Lattice gas on the maple-leaf lattice, with V₁, V₁′, V₁″ and V₂″

The infinite maple-leaf lattice consists of the integer points (x, y) with x + 3y not divisible by 7, with metric R² = x² + xy + y². Each site has an occupation n = 0 or 1, and H = Σ V nᵢnⱼ, counting each pair once, with couplings labelled by symmetry class.

class | R² | example | pairs per site
1 | 1 | (1,0) to (2,0) | 1
1′ | 1 | (1,0) to (0,1) | 1
1″ | 1 | (0,1) to (1,1) | 1/2
2″ | 3 | (1,0) to (0,2) | 1/2

Bound the least energy per site E₀ at each density θ from 0 to 1/2, for (V₁, V₁′, V₁″, V₂″) = (8, 3, −6, −3), (10, 10, 4, 5), (8, 5, 5, 4) and (8, 4, 8, 1).

With spatial averages θ = ⟨n⟩ and P = ⟨nᵢnⱼ⟩, the energy per site is E = V₁P₁ + V₁′P₁′ + (1/2)V₁″P₁″ + (1/2)V₂″P₂″. An inequality that holds in every state of a small cluster can be averaged over all the cluster's symmetry images. That makes it a linear constraint on these moments in any configuration, periodic or not. Below, a, b, c, … are the values on a cluster's sites, in order, and brackets give the classes of their pairs. Coexisting domains of two structures attain the chord between their points (θ, E). Kanamori's method proves a chord to be E₀ by writing E minus the chord as a sum of nonnegative terms.

For (8, 3, −6, −3), E = 8P₁ + 3P₁′ − 3P₁″ − (3/2)P₂″. A search of periodic cells suggests these structures, with moments (θ, P₁, P₁′, P₁″, P₂″):
I: the empty lattice; (0, 0, 0, 0, 0); E = 0
II: particles only where 2x − y ≡ 3, 4 mod 7 (6-site cell); (1/3, 0, 0, 1/3, 1/3); E = −3/2
III: vacancies only where 2x − y ≡ 3, 4 mod 7 (6-site cell); (2/3, 1/3, 1/3, 2/3, 2/3); E = 2/3

On the pair a (1,0), b (0,2) [in class 2″], L₁ = ⟨b(1−a)⟩ = θ − P₂″ ≥ 0.
On the equilateral triangle a (1,0), b (0,1), c (1,1) [ac in class 1; ab in 1′; bc in 1″], the integer N = a+b−c has ⟨N⟩ = θ and ⟨N²⟩ = 3θ − 2P₁ + 2P₁′ − 2P₁″, so N(N−1) ≥ 0 gives L₂ = θ − P₁ + P₁′ − P₁″ ≥ 0.
Chord I–II is exact, as E + (9/2)θ = (3/2)L₁ + 3L₂ + 11P₁ ≥ 0.
On (1,0), (2,0), (1,1) [all pairs in class 1], (a+b+c−1)(a+b+c−2) ≥ 0 gives L₃ = 1 − 3θ + 3P₁ ≥ 0.
Chord II–III is exact, as E − ((13/2)θ − 11/3) = (3/2)L₁ + 3L₂ + (11/3)L₃ ≥ 0.

So at chemical potential μ the ground state has θ = 1/3 for −9/2 < μ < 13/2. A linear program at fixed θ also bounds E₀, starting from the range that the one-site moment leaves each term alone (Fréchet's inequalities). At the θ of II these already give E₀ ≥ −3/2, which it attains. The L add nothing there.

For (10, 10, 4, 5), E = 10P₁ + 10P₁′ + 2P₁″ + (5/2)P₂″. The candidates are:
I: θ = 0, E = 0
IV: particles only where 2x − y ≡ 1, 5, 10 mod 14 (12-site cell); (1/4, 0, 0, 0, 0); E = 0
V: particles only where x − 4y ≡ 1, 3, 4, 6, 12, 16 mod 21 (18-site cell); (1/3, 0, 0, 1/3, 0); E = 2/3
VI: particles only where 2x − y ≡ 1, 2, 5, 6, 10, 11 mod 14 (12-site cell); (1/2, 1/6, 0, 1/3, 1/3); E = 19/6

Chord I–IV is exact, as E = 10P₁ + 10P₁′ + 2P₁″ + (5/2)P₂″ ≥ 0.
On the rhombus a (1,0), b (0,1), c (1,1), d (0,2) [ac, bd in 1; ab, cd in 1′; bc in 1″; ad in 2″], N = a+b+c+d has ⟨N⟩ = 4θ and ⟨N²⟩ = 4θ + 4P₁ + 4P₁′ + 2P₁″ + 2P₂″, so (N−1)(N−2) ≥ 0 gives L₄ = 1 − 4θ + 2P₁ + 2P₁′ + P₁″ + P₂″ ≥ 0.
Chord IV–V is exact, as E − (8θ − 2) = 2L₄ + 6P₁ + 6P₁′ + (1/2)P₂″ ≥ 0.
Chord V–VI is exact, as E − (15θ − 13/3) = (1/2)L₂ + (11/6)L₃ + (5/2)L₄ + (9/2)P₁′ ≥ 0.
So θ = 1/4 for 0 < μ < 8 and θ = 1/3 for 8 < μ < 15. At θ = 1/2 the linear program's bound, with Fréchet's inequalities always kept, drops from 19/6 to 37/12 without L₂, 9/4 without L₃ and 5/3 without L₄. No other single L matters there.

For (8, 5, 5, 4), E = 8P₁ + 5P₁′ + (5/2)P₁″ + 2P₂″. The candidates are:
I: θ = 0, E = 0
IV: θ = 1/4, E = 0
VII: particles only where x − y ≡ 0 mod 3 (18-site cell); (1/3, 0, 0, 0, 1/3); E = 2/3
VI: θ = 1/2, E = 17/6

Chord I–IV is exact, as E = 8P₁ + 5P₁′ + (5/2)P₁″ + 2P₂″ ≥ 0.
Chord IV–VII is exact, as E − (8θ − 2) = 2L₄ + 4P₁ + P₁′ + (1/2)P₁″ ≥ 0.
On the sites of L₂, (a+b+c−1)(a+b+c−2) ≥ 0 gives L₅ = 1 − 3θ + P₁ + P₁′ + P₁″ ≥ 0.
Chord VII–VI is exact, as E − (13θ − 11/3) = (7/6)L₃ + 2L₄ + (1/2)L₅ + (1/2)P₁′ ≥ 0.
So θ = 1/4 for 0 < μ < 8 and θ = 1/3 for 8 < μ < 13. At θ = 1/2 the linear program's bound drops from 17/6 to 9/4 without L₃, 13/6 without L₄ and 11/4 without L₅. No other single L matters there.

For (8, 4, 8, 1), E = 8P₁ + 4P₁′ + 4P₁″ + (1/2)P₂″. The candidates are:
I: θ = 0, E = 0
IV: θ = 1/4, E = 0
VII: θ = 1/3, E = 1/6
VIII: particles only where 2x − y ≡ 2, 4, 6 mod 7 (6-site cell); (1/2, 1/6, 1/3, 0, 0); E = 8/3

Chord I–IV is exact, as E = 8P₁ + 4P₁′ + 4P₁″ + (1/2)P₂″ ≥ 0.
Chord IV–VII is exact, as E − (2θ − 1/2) = (1/2)L₄ + 7P₁ + 3P₁′ + (7/2)P₁″ ≥ 0.
Chord VII–VIII is exact, as E − (15θ − 29/6) = (4/3)L₃ + (1/2)L₄ + 3L₅ + (1/2)P₁″ ≥ 0.
So θ = 1/4 for 0 < μ < 2 and θ = 1/3 for 2 < μ < 15. At θ = 1/3 the linear program's bound drops from 1/6 to 0 without L₄. No other single L matters there.

The searches whose results were kept took under 0.01 s, with candidate clusters and inequalities already listed.